Two-electron density-matrix bounds for BO₂, (11e, 10o)

The model geometry is linear, with these bond lengths in Å: each B–O 1.26. H is the Coulomb Hamiltonian of 11 electrons in the 10 natural orbitals of a ²B₂g CASSCF/cc-pVDZ solution, with 5 inner orbitals (3 ag, 2 b₁u) kept full. This finite model is defined by its integrals in double precision, and its lower bounds say nothing about the continuum.

Orbitals (D2h labels; main atomic weights; outer means beyond the valence shells):
1 (b₂u): π(B–O); O 2p 72%, B 2p 27%
2 (ag): σ(B–O); O 2p 71%, B 2s 24%
3 (b₁u): σ(B–O); O 2p 72%, B 2p 22%
4 (b₃g): nonbonding π; O 2p 99%
5 (b₃u): π(B–O); O 2p 68%, B 2p 31%
6 (b₂g): nonbonding π; O 2p 99%
7 (b₃u): π*(B–O); B 2p 67%, O 2p 30%
8 (b₂u): π*(B–O); B 2p 70%, O 2p 25%
9 (ag): σ*(B–O); B 2s 64%, O 2p 16%, non-valence 10%
10 (b₁u): partly outer B pσ

The determinant Φ with occupations |2222210000⟩ and unpaired spins up lies at −174.3996 hartree. E is H's lowest doublet eigenvalue, in millihartree (mEh) from there, and −E will be called the correlation energy. How closely does each positivity condition bound E, and what does it forbid?

Energy bounds are rounded outwards (lower ones down, upper ones up). The gaps and percentages that follow come from the printed numbers, and are rounded down where marked ≥.

⟨H⟩ is linear in the one- and two-electron density matrices (the moments), so its minimum under conditions that every state obeys is a lower bound, here certified in interval arithmetic. The minimizing moments are called the optimum. With annihilators a, occupations n = a†a and their total N, ⟨B†B⟩ ≥ 0 for any linear combination B of monomials aa (D), a†a† (Q) or a†a (G). For aaa (T1) or a†aa (T2), the three-electron terms cancel in ⟨B†B + BB†⟩ ≥ 0. With S_z = S = 1/2, the sum rules are ⟨X(N↑ − 6)⟩ = ⟨X(N↓ − 5)⟩ = ⟨XS₊⟩ = 0 for X = 1 or a†a. They fix 15 ↑↑, 30 ↑↓ and 10 ↓↓ electron pairs, and 6, 20 and 10 hole pairs. The 1,048 distinct moments fill blocks of these sizes.
operators | Ag | B₁g | B₂g | B₃g | Au | B₁u | B₂u | B₃u
D, Q, ΔS_z = 0 | 18 | 10 | 12 | 12 | 8 | 16 | 12 | 12
D, Q, ΔS_z = ±1 | 4 | 5 | 6 | 6 | 4 | 8 | 6 | 6
G, ΔS_z = 0 | 36 | 20 | 24 | 24 | 16 | 32 | 24 | 24
G, ΔS_z = ±1 | 18 | 10 | 12 | 12 | 8 | 16 | 12 | 12
T1, ΔS_z = ±1/2 | 60 | 54 | 57 | 57 | 54 | 60 | 54 | 54
T1, ΔS_z = ±3/2 | 14 | 18 | 16 | 16 | 18 | 14 | 12 | 12
T2, ΔS_z = ±1/2 | 200 | 162 | 181 | 181 | 162 | 200 | 182 | 182
T2, ΔS_z = ±3/2 | 60 | 54 | 57 | 57 | 54 | 60 | 54 | 54

H couples Φ by V = 190 mEh to a function with occupations |2222111000⟩ that lies Δ = 826 above it, so those two alone reach about Δ/2 − √(V² + Δ²/4) = −42. Full CI (3,460 ²B₂g functions) gives a state Ψ with the leading weights |2222210000⟩ 0.895, |2222111000⟩ 0.030, |2221120100⟩ 0.017, |2222012000⟩ 0.0059, |1222111100⟩ 0.0054, |2212120010⟩ 0.0050 and occupations 1.981, 1.979, 1.975, 1.965, 1.917, 1.021, 0.063, 0.053, 0.033, 0.014. Another doublet lies only about 5.5 mEh higher, so an optimum may resemble a mixture of states more than Ψ. Ψ proves E ≤ −186.025 and is numerically exact, so a lower bound's gap to that is its own slack. Among cheaper upper bounds, CISD (92 functions) gives −168.9, CISDT (499 functions) gives −179.1 and CISDTQ (1,477 functions) gives −185.41, with excitations counted by orbital occupations.

In the ladder, Pauli caps each spin orbital at one electron. An eigenvalue is the least value of a condition's mean square over B with coefficients of norm 1, and the last column has those below −10⁻⁵ of the next two conditions, at each optimum.
conditions | E ≥ | gap | gap over −E | seconds | eigenvalues
D | −15794 | 15607.975 | 8390% | 0.6 | Q −4.5, G −25
D+Pauli | −12956 | 12769.975 | 6865% | 0.7 | Q −1.0, G −8.7
DQ | −2060 | 1873.975 | 1007% | 0.7 | G −2.9, T1 −0.48
DG | −235.1 | 49.075 | 26% | 1 | Q −0.098, T1 −0.10
DQG | −219.7 | 33.675 | 18% | 1.1 | T1 −0.020, T2 −0.019
DQG+T1 | −204.30 | 18.275 | 9.8% | 2.4 | T2 −0.0079
DQG+T2 | −187.602 | 1.577 | 0.85% | 22 | T1 −0.00030
DQG+T1+T2 | −187.597 | 1.572 | 0.85% | 24 | –

D alone lets orbital 3 [σ(B–O)] hold 4.89 electrons, and Pauli closes 18% of the D gap.

The D+Pauli optimum violates Q, for example on orbital 6 [nonbonding π]. For B = a†₆↑a†₆↓, B†B = (1−n₆↑)(1−n₆↓) = 1 − n₆↑ − n₆↓ + n₆↑n₆↓ has the mean 0.005 in Ψ, but −1.000 in that optimum. In all, Q closes 85% of the D+Pauli gap. Imposing this inequality alone gains next to nothing.

The DQ optimum violates G, for example on orbitals 7, 8 [π*(B–O)]. For B = a†₈↓a₇↓, B†B = n₇↓(1−n₈↓) = n₇↓ − n₇↓n₈↓ has the mean 0.018 in Ψ, but −0.501 in that optimum. In all, G closes 98% of the DQ gap. Imposing this inequality alone gives E ≥ −2049, or 0.6% of the gain from G. All of G on these 2 orbitals gives E ≥ −2018, or 2.3% of that gain.

The DG optimum violates Q, for example on orbitals 1 [π(B–O)], 4 [nonbonding π], 5 [π(B–O)] and 6 [nonbonding π]. Take B₁ = a†₄↓a†₆↓ and B₂ = a†₁↓a†₅↓.
rounded mean of | Ψ | DG
B₁†B₁ = (1−n₄↓)(1−n₆↓) = 1 − n₄↓ − n₆↓ + n₄↓n₆↓ | 0.008 | 0.043
B₂†B₂ = (1−n₁↓)(1−n₅↓) = 1 − n₁↓ − n₅↓ + n₁↓n₅↓ | 0.002 | 0.037
B₁†B₂ = a₆↓a₄↓a†₁↓a†₅↓ = a†₁↓a†₅↓a₆↓a₄↓ | −0.001 | −0.134
In the last column the cross term's size exceeds the Cauchy–Schwarz limit √(0.043×0.037) = 0.040. For B = B₁ + B₂, ⟨B†B⟩ = 0.043 + 0.037 − 2×0.134 = −0.188, against 0.008 in Ψ. In all, Q closes 31% of the DG gap. Imposing this 2×2 block alone gives E ≥ −233.7, or 9.1% of the gain from Q. All of Q on these 4 orbitals gives E ≥ −232.1, or 19% of that gain.

The DQG optimum violates T1, for example on orbitals 1 [π(B–O)], 4 [nonbonding π] and 8 [π*(B–O)]. For B = a₈↓a₄↓a₁↓ (braces are anticommutators), {B†, B} = n₁↓n₄↓n₈↓ + (1−n₁↓)(1−n₄↓)(1−n₈↓) = 1 − n₁↓ − n₄↓ − n₈↓ + n₁↓n₄↓ + n₁↓n₈↓ + n₄↓n₈↓ has the mean 0.001 in Ψ, but −0.019 in that optimum. In all, T1 closes 46% of the DQG gap. Imposing this inequality alone gives E ≥ −219.0, or 4.5% of the gain from T1. All of T1 on these 3 orbitals gives E ≥ −218.4, or 8.4% of that gain.

The DQG optimum violates T2, for example on orbitals 4 [nonbonding π] and 7, 8 [π*(B–O)]. For B = a†₇↓a₈↓a₄↓, {B†, B} = n₄↓(1−n₇↓)n₈↓ + (1−n₄↓)n₇↓(1−n₈↓) = n₇↓ − n₄↓n₇↓ + n₄↓n₈↓ − n₇↓n₈↓ has the mean 0.008 in Ψ, but −0.010 in that optimum. In all, T2 closes 95% of the DQG gap. Imposing this inequality alone gives E ≥ −219.5, or 0.6% of the gain from T2. All of T2 on these 3 orbitals gives E ≥ −219.4, or 0.9% of that gain.

The DQG+T1 optimum violates T2, for example on orbitals 1 [π(B–O)], 4 [nonbonding π], 5 [π(B–O)], 6 [nonbonding π] and 7, 8 [π*(B–O)]. Take B₁ = a†₇↓a₄↑a₁↑, B₂ = a†₁↓a₈↑a₆↑ and B₃ = a†₅↓a₈↑a₄↑, with {B₁†, B₂} = 0.
rounded mean of | Ψ | DQG+T1
{B₁†, B₁} = n₁↑n₄↑(1−n₇↓) + (1−n₁↑)(1−n₄↑)n₇↓ = n₇↓ + n₁↑n₄↑ − n₁↑n₇↓ − n₄↑n₇↓ | 0.9562 | 0.9495
{B₂†, B₂} = (1−n₁↓)n₆↑n₈↑ + n₁↓(1−n₆↑)(1−n₈↑) | 0.0277 | 0.0342
{B₃†, B₃} = n₄↑(1−n₅↓)n₈↑ + (1−n₄↑)n₅↓(1−n₈↑) | 0.0034 | 0.0025
{B₁†, B₃} = −[n₄↑ + (1−n₄↑)]a†₁↑a†₅↓a₈↑a₇↓ = −a†₁↑a†₅↓a₈↑a₇↓ | −0.0459 | −0.0498
{B₂†, B₃} = −[n₈↑ + (1−n₈↑)]a†₅↓a†₆↑a₄↑a₁↓ = −a†₅↓a†₆↑a₄↑a₁↓ | −0.0017 | −0.0032
For B = B₁ + B₂ + 16B₃, the last column gives ⟨B†B + BB†⟩ = 0.9495 + 0.0342 + 256×0.0025 − 32×0.0498 − 32×0.0032 = −0.0723, against 0.3311 in Ψ. In all, T2 closes 91% of the DQG+T1 gap. Imposing this 3×3 block alone gains next to nothing. All of T2 on these 6 orbitals gives E ≥ −203.32, or 5.9% of the gain from T2.

The optima's moments, here and above, are uncertified. In this selection, n with no arrow counts both spins, and S is an orbital's spin.
rounded mean of | Ψ | DQG+T1+T2 | DQG+T1 | DQG | DQ
n₁ | 1.981 | 1.976 | 1.951 | 1.932 | 1.279
n₂ | 1.979 | 1.979 | 1.975 | 1.971 | 1.189
n₃ | 1.975 | 1.974 | 1.970 | 1.971 | 1.119
n₄ | 1.965 | 1.926 | 1.732 | 1.609 | 1.062
n₅ | 1.917 | 1.916 | 1.920 | 1.921 | 1.290
n₆ | 1.021 | 1.063 | 1.263 | 1.397 | 1.068
n₇ | 0.063 | 0.064 | 0.072 | 0.077 | 1.061
n₈ | 0.053 | 0.055 | 0.061 | 0.063 | 1.067
n₉ | 0.033 | 0.034 | 0.042 | 0.042 | 1.171
n₁₀ | 0.014 | 0.014 | 0.015 | 0.018 | 0.692
a†₇↑a†₇↓a₅↓a₅↑ | −0.076 | −0.076 | −0.080 | −0.088 | −0.071
a†₈↑a†₈↓a₄↓a₄↑ | −0.055 | −0.055 | −0.061 | −0.057 | 0.125
a†₈↑a†₈↓a₁↓a₁↑ | −0.048 | −0.051 | −0.070 | −0.080 | −0.192
S₄·S₈ | −0.019 | −0.019 | −0.019 | −0.021 | 0.008
S₆·S₇ | −0.018 | −0.018 | −0.020 | −0.020 | 0.029

So −187.597 ≤ E ≤ −186.025. CISD provably holds at least 168.9/219.7 ≥ 76.8% of the correlation energy by DQG, and 168.9/187.597 ≥ 90.0% by DQG+T1+T2.